Error bounds on the dipole moment μ_z of 2-chlorothiophene

2-Chlorothiophene, C₄H₃ClS, is the planar ring S–C(Cl)–CH–CH–CH, numbered 1 to 5 in that order, with Cl6 on C2. The ring atoms lie on a circle in the yz plane, with z pointing from its centre to S1 and numbers increasing from +z towards +y, and outside bonds are radial. It has S1–C2 = 1.73, C2–C3 = 1.39, C3–C4 = 1.42, C4–C5 = 1.38, C5–S1 = 1.72, C2–Cl6 = 1.72 and C–H = 1.09 Å. Ĥ is the Coulomb Hamiltonian of 8 π electrons (52 more are frozen) in 6 orbitals: π₁² π₂² π₃² π₄² of Hartree–Fock (RHF) in cc-pVDZ, and the 2 virtual π combinations closest to the STO-3G space. Its rounded integrals define a finite-basis problem, not the continuum one. Energies are in mEh, with totals counted from E(RHF) = −1010.219 Eh. The Fock levels are π₁ −560, π₂ −484 (60% on Cl6), π₃ −354 (53% on S1), π₄ −326 (32% on C5), π₅ 198 (32% on C2) and π₆ 341 (39% on C4). Percentages are uncertified weights of orbitals on atoms and, below, of vectors in excitations i → a of the RHF determinant (only the largest are listed).

ψ is the lowest of 105 ¹A′ states (in Cs), and A is the dipole moment μ_z, Σqz over all charges q, about the centre of nuclear charge (in D). Operators are projected on these states. Atomic orbitals are the valence STO-3G functions, projected on the active orbitals and Löwdin-orthogonalized. Enclose ⟨A⟩ in ψ from the means E, a and standard deviations σ, Δ of Ĥ, A in trial states φ: Ritz vectors in the Hartree–Fock determinant's Krylov spaces. A sharp floor under the second level may be used. Bounds are rounded outwards. Widths are taken from the printed bounds; other table entries, intermediate steps and diagnostics use unrounded values.

As an exception, ratios quoted in the text come from the printed numbers. Bounds on sin θ and the margin after ± are rounded up, and the worst-case cos θ down.

The one-electron matrix of A has the rounded eigenvalues −5.22, −0.77, 0.12, 0.19, 6.16, 6.23, and the frozen electrons add −3.74. Filling the unrounded ones from either end with 4 pairs gives A₋ = −15.2 ≤ A ≤ A₊ = 21.7. Shell by shell, RHF gives −3.744 (frozen electrons) + 2×0.142 (π₁) − 2×0.335 (π₂) + 2×0.081 (π₃) + 2×1.445 (π₄) ≈ −1.08. The determinant's Δ² = 2×3.38² (π₃ → π₅) + 2×2.54² (π₄ → π₆) + 2×0.592² (π₂ → π₆) + … ≈ 6.09², and its σ² = 189² is 16% π₄² → π₅², 15% π₃ π₄ → π₅ π₆ and 12% π₁ π₄ → π₅ π₆. The second ¹A′ level (56% π₃ → π₅), rounded down, is β = 242. A verified Cholesky factorization of Ĥ − β plus a rank-one term proves that only ψ lies below it (this step needs the whole matrix, and is not timed below).

Write ψ = φ cos θ + χ sin θ, with χ ⊥ φ. Any admixture of levels above β adds to the spread of φ's energy, so (Temple, Eckart) tan θ ≤ σ/(β − E), which for Krylov 2 is 66.88/(242 + 42.2): at worst, sin θ = 0.230 and cos θ = 0.9731. If B ⪰ 0 has mean b in φ, Cauchy–Schwarz gives ⟨B⟩ ≥ ⟨ψ|B|φ⟩²/b ≥ (b cos θ − Δ sin θ)²/b for a positive bracket (Weinhold). Here a = −1.06 and Δ = 5.211. For B = A + 15.2 the bracket is 14.14×0.9731 − 5.211×0.230 = 12.56, so ⟨A⟩ ≥ −15.2 + 12.56²/14.14 ≈ −4.1. For B = 21.7 − A the bracket is 22.76×0.9731 − 5.211×0.230 = 20.95, so ⟨A⟩ ≤ 21.7 − 20.95²/22.76 ≈ 3. Without Δ, the bound a ± (A₊ − A₋) sin θ = −1.06 ± 8.46 is 2.6 times as wide.

The same steps for each trial state, with the milliseconds taken to find it, give:
φ | dimension | ms | E | σ | a | Δ | sin θ ≤ | lower | upper
RHF | 1 | <0.1 | 0.0 | 189 | −1.08 | 6.09 | 0.615 | −11.4 | 12.9
Krylov 2 | 2 | 0.2 | −42.2 | 66.9 | −1.06 | 5.21 | 0.230 | −4.1 | 2.4
Krylov 4 | 4 | 0.4 | −46.7 | 13.1 | −1.10 | 5.09 | 0.0455 | −1.60 | −0.59
Krylov 6 | 6 | 0.5 | −46.8 | 3.89 | −1.16 | 5.08 | 0.0135 | −1.31 | −1.02
Krylov 8 | 8 | 0.6 | −46.8 | 0.991 | −1.192 | 5.08 | 0.00343 | −1.227 | −1.156
Krylov 12 | 12 | 0.8 | −46.8 | 0.0671 | −1.1979 | 5.07 | 0.000233 | −1.2003 | −1.1955

The RHF value, −1.07768, is first excluded by Krylov 8, and Krylov 12 proves that correlation in this space lowers ⟨A⟩ by 0.1178 to 0.1227 D. ⟨A⟩ is negative, as Krylov 4 is the first to prove. The width at Krylov 12 is 4.0% of 0.120, the distance from RHF's −1.078 to the uncertified true −1.198.

Diagonalization (uncertified) gives E₀ = −46.85 and ⟨A⟩ = −1.19814, and locates the slack. For some of the trial states, the table compares the bound on sin θ that an exact E₀ would allow with the true value, and then shows what the error χ is made of and how much it changes ⟨A⟩:
φ | E − E₀ | Eckart's √((E − E₀)/(β − E₀)) | true sin θ | χ | unsigned cosine of χ and (A − a)φ | linear term, sin 2θ ⟨χ, Aφ⟩ | ⟨A⟩ − a
Krylov 2 | 4.7 | 0.13 | 0.081 | 81% doubles | 0.16 | −0.14 | −0.14
Krylov 4 | 0.18 | 0.025 | 0.017 | 46% doubles | 0.54 | −0.094 | −0.094
Krylov 6 | 0.014 | 0.0069 | 0.0049 | 83% singles | 0.73 | −0.036 | −0.036
Krylov 8 | 0.00079 | 0.0017 | 0.0011 | 50% singles | 0.59 | −0.0063 | −0.0063

At Krylov 4, the bound on sin θ is 2.7 times the truth: it allows for an error only 289 above E₀, while the root-mean-square excitation is 765.

With Krylov 12's sin θ ≤ 0.000233, other observables are bounded too:
observable | range | RHF | a | Δ | lower | upper
occupation of π₅, the number of electrons in that orbital | [0, 2] | 0 | 0.07963 | 0.358 | 0.07946 | 0.07981
π population of C4, the number of electrons in its atomic orbital | [0, 2] | 1.0331 | 1.03134 | 0.605 | 1.03106 | 1.03163